Anisotropic chiral Rabi model with a Kerr term: which of two sectors lies lower

A doublet (σz = ±1, σ₊ = σ₋† = |↑⟩⟨↓|) couples to untruncated oscillators a and b. In units of a's quantum,
H = a†a + 0.5b†b + 0.5σz + 0.25a†²a² + 0.4(aσ₊ + a†σ₋) + 0.2(b†σ₊ + bσ₋).
E₁ is the lowest energy among the states that H connects to |0,0,↓⟩ (no quanta in a, none in b), and E₂ the same for |0,1,↓⟩. Enclose E₂ − E₁.

Bounds are rounded outwards (lower ones down, upper ones up), and pivots are rounded down. Gaps come from the printed numbers.

First sector. aσ₊ annihilates |0,0,↓⟩, and b†σ₊ and a†σ₋ alternately generate |0,0,↓⟩, |0,1,↑⟩, |1,1,↓⟩, |1,2,↑⟩, |2,2,↓⟩, …. In this chain d(n) = ⟨n|H|n⟩ and β(n) = ⟨n−1|H|n⟩², counting sites from 0.
|j,j,↓⟩: d(2j) = j + 0.5j − 0.5 + 0.25j(j−1) = 0.25j² + 1.25j − 0.5, β(2j) = 0.16j.
|j,j+1,↑⟩: d(2j+1) = j + 0.5(j+1) + 0.5 + 0.25j(j−1) = 0.25j² + 1.25j + 1, β(2j+1) = 0.04(j+1).
Thus d = −0.5, 1, 1, 2.5, 3, 4.5, 5.5, 7, … and β = 0, 0.04, 0.16, 0.08, 0.32, 0.12, 0.48, 0.16, ….

Second sector. aσ₊ annihilates |0,1,↓⟩, and b†σ₊ and a†σ₋ alternately generate |0,1,↓⟩, |0,2,↑⟩, |1,2,↓⟩, |1,3,↑⟩, |2,3,↓⟩, ….
|j,j+1,↓⟩: d(2j) = j + 0.5(j+1) − 0.5 + 0.25j(j−1) = 0.25j² + 1.25j, β(2j) = 0.16j.
|j,j+2,↑⟩: d(2j+1) = j + 0.5(j+2) + 0.5 + 0.25j(j−1) = 0.25j² + 1.25j + 1.5, β(2j+1) = 0.04(j+2).
Thus d = 0, 1.5, 1.5, 3, 3.5, 5, 6, 7.5, … and β = 0, 0.08, 0.16, 0.12, 0.32, 0.16, 0.48, 0.2, ….

In the first sector, ψ = (20, −3, 1) has Σψ² = 410 and Σdψ² = −200 + 9 + 1 = −190, and the links subtract 2(60√0.04 + 3√0.16) ≥ 26.4, so ⟨H⟩ ≤ (−190 − 26.4)/410 ≤ −0.527. For any weight q > 0, a link can lower the energy by at most qψ(n)² + (β/q)ψ(n−1)², by a completed square. So H ≥ diag R, with R(n) = d(n) − q(n) − β(n+1)/q(n+1) and q(0) = 0. In the second sector, q(2j) = 1.25j and q(2j+1) = 0.8(j+2) give
R(2j) = 0.25j² + 1.25j − 1.25j − 0.05 = 0.25j² − 0.05,
R(2j+1) = 0.25j² + 1.25j + 1.5 − 0.8(j+2) − 0.128 = 0.25j² + 0.45j − 0.228.
Beyond site 3, R(n) ≥ R(4) = 0.95 ≥ x = −0.057, so there the pivots of H − x, eliminated inwards by p(n) = d(n) − x − β(n+1)/p(n+1), are at least q(n). From q(4) = 2.5, rounding down:
p(3): 3.057 − 0.32/2.5 → 2.929
p(2): 1.557 − 0.12/2.929 → 1.516
p(1): 1.557 − 0.16/1.516 → 1.451
p(0): 0.057 − 0.08/1.451 → 0.001
All are positive, so E₂ ≥ −0.057 > −0.527 ≥ E₁.

Conversely, for E₂, ψ = (20, −4, 1) has Σψ² = 417 and Σdψ² = 24 + 1.5 = 25.5, and the links subtract 2(80√0.08 + 4√0.16) ≥ 48.45, so ⟨H⟩ ≤ (25.5 − 48.45)/417 ≤ −0.055. For E₁, q(2j) = 1.25j and q(2j+1) = 1.25(j+1) give
R(2j) = 0.25j² + 1.25j − 0.5 − 1.25j − 0.032 = 0.25j² − 0.532,
R(2j+1) = 0.25j² + 1.25j + 1 − 1.25(j+1) − 0.128 = 0.25j² − 0.378.
Beyond site 3, R(n) ≥ R(4) = 0.468 ≥ x = −0.53, and from q(4) = 2.5:
p(3): 3.03 − 0.32/2.5 → 2.902
p(2): 1.53 − 0.08/2.902 → 1.502
p(1): 1.53 − 0.16/1.502 → 1.423
p(0): 0.03 − 0.04/1.423 → 0.001
Hence 0.47 ≤ E₂ − E₁ ≤ −0.055 + 0.53 = 0.475.

With more digits, and the two gaps' sum relative to the splitting of about 0.473:
last site kept | E₁ | E₂ | both gaps/splitting | decided | time
1 | [−0.5286, −0.5262] | [−0.0561, −0.0515] | 0.015 | yes | 10 ms
2 | [−0.528146, −0.528101] | [−0.05522, −0.05508] | 3.9e-4 | yes | 7 ms
3 | [−0.5281391, −0.5281374] | [−0.0551906, −0.0551861] | 1.3e-5 | yes | 9 ms
So 0.4729468 ≤ E₂ − E₁ ≤ 0.4729530 from the last row, against 0.5 without the coupling. The last row's upper states have ⟨a†a⟩ ≈ 0.00139, ⟨b†b⟩ ≈ 0.0208 and ⟨σz⟩ ≈ −0.961, against ⟨a†a⟩ ≈ 0.00258, ⟨b†b⟩ ≈ 1.04 and ⟨σz⟩ ≈ −0.927 (uncertified).

With the couplings scaled by λ:
λ | E₂ − E₁
0.25 | [0.498, 0.499]
0.5 | [0.493, 0.494]
0.75 | [0.484, 0.485]
1 | [0.472, 0.473]
1.25 | [0.457, 0.458]
1.5 | [0.438, 0.439]
2 | [0.392, 0.393]